Bosons at fillings 2/3, 1 and 10 of the lowest Landau level, with V₀ = 1, V₂ = 0.5 and V₆ = 0.5

Spinless bosons on the infinite plane are confined to the lowest Landau level, with ν particles per flux quantum. A pair with relative angular momentum m costs Vₘ, with V₀ = 1, V₂ = 0.5 and V₆ = 0.5, and all others zero. We bound e, the least energy per particle, in this projected model.

Bounds are rounded outwards: lower ones down, and upper ones (the trial states' energies) up. Gaps and percentages come from the printed numbers.

The guiding centres Rⱼ have a structure factor s = ⟨|Σⱼ exp(ik·Rⱼ)|²⟩/N ≥ 0, averaged over angles and without the mean density's peak. Write x = k² and [f] = ∫s f exp(−x/2) dx. A particle has on average aₘ = 2ν − 2(−1)ᵐ + [Lₘ] ≥ 0 partners of relative angular momentum m, with Laguerre's Lₘ(x). The statistics make aₘ = 0 for odd m. With U = L₀ + 0.5L₂ + 0.5L₆ = 2 − 4x + 4x² − (5/3)x³ + (5/16)x⁴ − (1/40)x⁵ + (1/1440)x⁶, e = ½ΣVₘaₘ = 2ν − 2 + [U]/2. Since s ≥ 0, any W ≤ U has [W] ≤ [U]. A certificate is a W whose moment the constraints bound from below. Interval arithmetic proves each inequality for all x > 0.

ν = 2/3.
W = −0.46L₁ + 0.172L₂ − 0.097L₃ + 0.013L₅ + 0.5L₆ = 0.128 − 2.658x + 7.511x²/2 − 10.033x³/6 + 7.565x⁴/24 − 3.013x⁵/120 + 0.5x⁶/720 ≤ U

x | 0.5 | 1 | 2 | 2.9 | 4 | 7 | 10 | 14.5
U | 0.8104 | 0.6215 | 0.9111 | 0.7795 | 0.5778 | 10.17 | 14.78 | −52.05
W | −0.4522 | −0.1559 | 0.7410 | 0.7782 | 0.3922 | 8.508 | 12.63 | −52.35

So [W] = 2.432 − 0.256ν + 0.172a₂ + 0.5a₆, and e ≥ −2/3 + 424/375 = 0.464.

ν = 1.
W = −0.446L₁ + 0.113L₂ − 0.119L₃ + 0.015L₅ + 0.5L₆ = 0.063 − 2.498x + 7.406x²/2 − 10.031x³/6 + 7.575x⁴/24 − 3.015x⁵/120 + 0.5x⁶/720 ≤ U

x | 0.5 | 1 | 2 | 2.7 | 4 | 7 | 10 | 14.8
U | 0.8104 | 0.6215 | 0.9111 | 0.8443 | 0.5778 | 10.17 | 14.78 | −44.73
W | −0.4503 | −0.1126 | 0.7948 | 0.8441 | 0.2381 | 7.826 | 11.74 | −45.06

So [W] = 2.326 − 0.126ν + 0.113a₂ + 0.5a₆, and e ≥ 1.1.

ν = 10.
W = −0.41L₁ − 0.08L₃ − 0.01L₅ + 0.44L₆ = −0.06 − 1.94x + 6.26x²/2 − 8.62x³/6 + 6.55x⁴/24 − 2.63x⁵/120 + 0.44x⁶/720 ≤ U

x | 0.5 | 1 | 2 | 2.8 | 4 | 7 | 10 | 14.7
U | 0.8104 | 0.6215 | 0.9111 | 0.8134 | 0.5778 | 10.17 | 14.78 | −47.71
W | −0.4107 | −0.0551 | 0.7911 | 0.8070 | 0.2404 | 5.769 | 5.484 | −49.64

So [W] = 1.88 + 0.12ν + 0.44a₆, and e ≥ 18 + 1.54 = 19.54.

From above, a condensate with one vortex in each cell of area 2π has e = νΣU(G²) exp(−G²/2), over all reciprocal vectors. The triangular lattice's first shells, of six each, have G² = 4π/√3 times 1, 3 and 4, where U = 11.62, 6472 and 84410. The table sums all shells, unrounded, and its rectangular lattice is the best of 93 shapes tried. Laughlin's 1/p state has aₘ = 0 for m < p, so its energy is at most the largest that the constraints then allow.

State | ν = 2/3 | ν = 1 | ν = 10
triangular vortex lattice | 3.23 | 4.84 | 48.36
square vortex lattice | 2.27 | 3.41 | 34.04
rectangular vortex lattice, sides 1 : √3.25 | 1.58 | 2.37 | 23.70
domains of Laughlin's 1/2 and a vortex lattice | 2.00 (lattice at ν = 3/4) | 2.92 (lattice at ν = 5/4) | –

Optimized lower bounds follow, first from the pair constraints up to a given m, and last with one group of them left out.

Constraints | ν = 2/3 | ν = 1 | ν = 10 | Time
m ≤ 6 | 0.46 | 1.10 | 19.69 | 0.03 s
m ≤ 7 | 0.48 | 1.10 | 19.69 | 0.03 s
m ≤ 11 | 0.51 | 1.23 | 20.75 | 0.04 s
m ≤ 15 | 0.52 | 1.23 | 20.79 | 0.05 s
m ≤ 19 | 0.52 | 1.24 | 20.80 | 0.06 s
m ≤ 19 without the statistics' zeros | 0 | 0 | 15.28 | –
m ≤ 19 without aₘ ≥ 0 | −0.75 | −0.09 | 17.50 | –

With gaps relative to the best trial energy:
At ν = 2/3, 0.52 ≤ e ≤ 1.58 (67%).
At ν = 1, 1.24 ≤ e ≤ 2.37 (48%).
At ν = 10, 20.80 ≤ e ≤ 23.70 (12%).

The first amplitudes at the relaxations' optima are uncertified, and 0 means under 0.0005.

m | 0 | 2 | 4 | 6
ν = 2/3: aₘ with pair constraints | 0.83 | 0.45 | 8.35 | 0
in the best trial state | 1.82 | 2.22 | 4.84 | 0.47
ν = 1: aₘ with pair constraints | 1.75 | 1.47 | 10.98 | 0
in the best trial state | 2.72 | 3.33 | 7.27 | 0.70
ν = 10: aₘ with pair constraints | 26.37 | 30.49 | 79.49 | 0
in the best trial state | 27.23 | 33.27 | 72.67 | 7.04